Heat-bath dynamics of the Blume–Capel chain

Each site of an infinite chain has a spin +, 0 or −. A configuration's weight has a factor 4 for each bond ++ or −− and 1/4 for each bond +− or −+. At rate 1 each site is redrawn given all the others. Bound the generator's gap Δ in equilibrium.

All bounds are rounded outwards (lower ones down, upper ones up). The percentage width comes from the printed bounds, as does the factor after “at least”, which is rounded down.

Minus the generator is H = Σhᵢ, with projectors hᵢ = 1 − (conditional average over site i). In each context, with a dot for that site, the odds of +:0:− are
256:16:1 in +·+
16:4:1 in +·0 0·+
1:1:1 in +·− 0·0 −·+
1:4:16 in 0·− −·0
1:16:256 in −·−

Path coupling gives Δ ≥ κ if a one-site difference between two copies always heals faster, by κ, than it spreads. The difference heals at rate 1, and spreads at the total variation by which it shifts a neighbour's law. When the site beyond is +, 0, −, that is:
difference | either side | worst total
+/0 | 16/91, 3/7, 3/7 | 6/7
+/− | 55/91, 5/7, 55/91 | 10/7
0/− | 3/7, 3/7, 16/91 | 6/7
So κ = 1 − 10/7 = −3/7, which fails.

H² is H plus anticommutators, and only nearby ones can be negative. They obey {hᵢ,hⱼ} ≥ −c(hᵢ + hⱼ), with c the largest canonical correlation below 1 between the two sites, given the rest. The leading cases, one for each nonzero value:
context | joint weights | c²
+··+ | [[256,16,1], [16,4,1], [1,1,1]] | 405769x² − 60956x + 400 = 0, x = 0.143
+··0 | [[256,64,16], [16,16,16], [1,4,16]] | 31213x² − 10388x + 100 = 0, x = 0.323
+··− | [[256,256,256], [16,64,256], [1,16,256]] | 405769x² − 116081x + 400 = 0, x = 0.283
0··0 | [[16,4,1], [4,4,4], [1,4,16]] | (49x − 1)(49x − 25) = 0, x = 25/49
So c ≤ 5/7: H² ≥ (1 − 2c)H has coefficient −3/7 and fails.

The transfer matrix on +, 0, − is [[16,4,1], [4,4,4], [1,4,16]]/4. From (4x − 15)(4x² − 21x + 9) = 0 its top eigenvalue is (21 + 3√33)/8, with eigenvector (1, 0.5292, 1). Unrounded, these give P(++) = 0.367, P(+0) = 0.0486, P(+−) = 0.0229, P(0+) = 0.0486, P(00) = 0.0257, P(0−) = 0.0486, P(−+) = 0.0229, P(−0) = 0.0486, P(−−) = 0.367, which add up to 1 before rounding.

Upper bounds. A test function Σₓe^(ikx)uₓ gives Δ ≤ f/S, its Dirichlet form over its variance, per site. Below, [w] is 1 where the string w occurs and 0 elsewhere. For u = spin at k = 0, f sums probability × rate × |change|² over one direction of each move that contributes: +(0→+)+ 0.0192 × 256/273 × 1; +(0→+)0 0.0102 × 16/21 × 1; +(0→+)− 0.0192 × 1/3 × 1; +(−→+)+ 0.00120 × 256/273 × 4; +(−→+)0 0.00254 × 16/21 × 4; +(−→+)− 0.0192 × 1/3 × 4; +(−→0)+ 0.00120 × 16/273 × 1; +(−→0)0 0.00254 × 4/21 × 1; +(−→0)− 0.0192 × 1/3 × 1; 0(0→+)+ 0.0102 × 16/21 × 1; 0(0→+)0 0.00538 × 1/3 × 1; 0(0→+)− 0.0102 × 1/21 × 1; 0(−→+)+ 0.00254 × 16/21 × 4; 0(−→+)0 0.00538 × 1/3 × 4; 0(−→+)− 0.0406 × 1/21 × 4; 0(−→0)+ 0.00254 × 4/21 × 1; 0(−→0)0 0.00538 × 1/3 × 1; 0(−→0)− 0.0406 × 4/21 × 1; −(0→+)+ 0.0192 × 1/3 × 1; −(0→+)0 0.0102 × 1/21 × 1; −(0→+)− 0.0192 × 1/273 × 1; −(−→+)+ 0.0192 × 1/3 × 4; −(−→+)0 0.0406 × 1/21 × 4; −(−→+)− 0.307 × 1/273 × 4; −(−→0)+ 0.0192 × 1/3 × 1; −(−→0)0 0.0406 × 4/21 × 1; −(−→0)− 0.307 × 16/273 × 1. S is the Fourier sum of the covariances at all distances, and both come from unrounded values. The best few distinct bounds from each length of string, with k the best multiple of π/2 or π/3 for each u:
u | mean | covariance at distance 0, 1, … | k | S | f | Δ ≤
spin | 0 | 0.877, 0.688, 0.540 | 0 | 7.27 | 0.197 | 0.0271
[+] | 0.439 | 0.246, 0.175, 0.135 | 0 | 1.85 | 0.0737 | 0.0399
[0] | 0.123 | 0.108, 0.0106, 0.00105 | 0 | 0.1313 | 0.09824 | 0.749
[+] − [0] | 0.316 | 0.462, 0.196, 0.137 | 0 | 2.11 | 0.270 | 0.128
[++] | 0.367 | 0.232, 0.172, 0.122 | 0 | 1.701 | 0.1215 | 0.0715
[+0] | 0.0486 | 0.0462, −0.00236, −0.000232 | 0 | 0.04097 | 0.03930 | 0.960
[+++] | 0.307 | 0.213, 0.163, 0.121 | 0 | 1.57 | 0.180 | 0.115
[++0] | 0.0406 | 0.0390, −0.00165, −0.00165 | 0 | 0.0320 | 0.0307 | 0.960
Optimizing u on 2, 3, 4, 5 sites (6, 18, 54, 162 parameters, 0.2 s) gives Δ ≤ 0.0261, 0.0250, 0.0248, 0.0248 at k = 0.

Lower bounds. Let εₘ be the least nonzero level of m consecutive terms with the worst fixed boundary. Terms more than 1 apart commute, so their products are ≥ 0, and ‖h‖ ≤ 1. Squaring the block and adding its translates, as Knabe did, then gives Δ ≥ (mεₘ − 1)/(m − 1), which no length below makes positive. A semidefinite program also finds a γ for which H² − γH splits into positive m-term pieces and positive distant products, so Δ ≥ γ.
m | largest matrix | εₘ ≥ | that boundary | unknowns in the program | γ | seconds
2 | 9 | 2/7 | 0…0 | 27 | fails (≈ −0.083) | 0.03
3 | 27 | 0.1451 | 0…0 | 324 | 0.000271 | 0.2
4 | 81 | 0.0974 | 0…0 | 3159 | 0.0185 | 9
5 | 243 | 0.0753 | 0…0 | – | not run | 0.3

So 0.0185 ≤ Δ ≤ 0.0248, a width of 25% of the upper bound. The level ε₅ exceeds Δ by a factor of at least 3.0.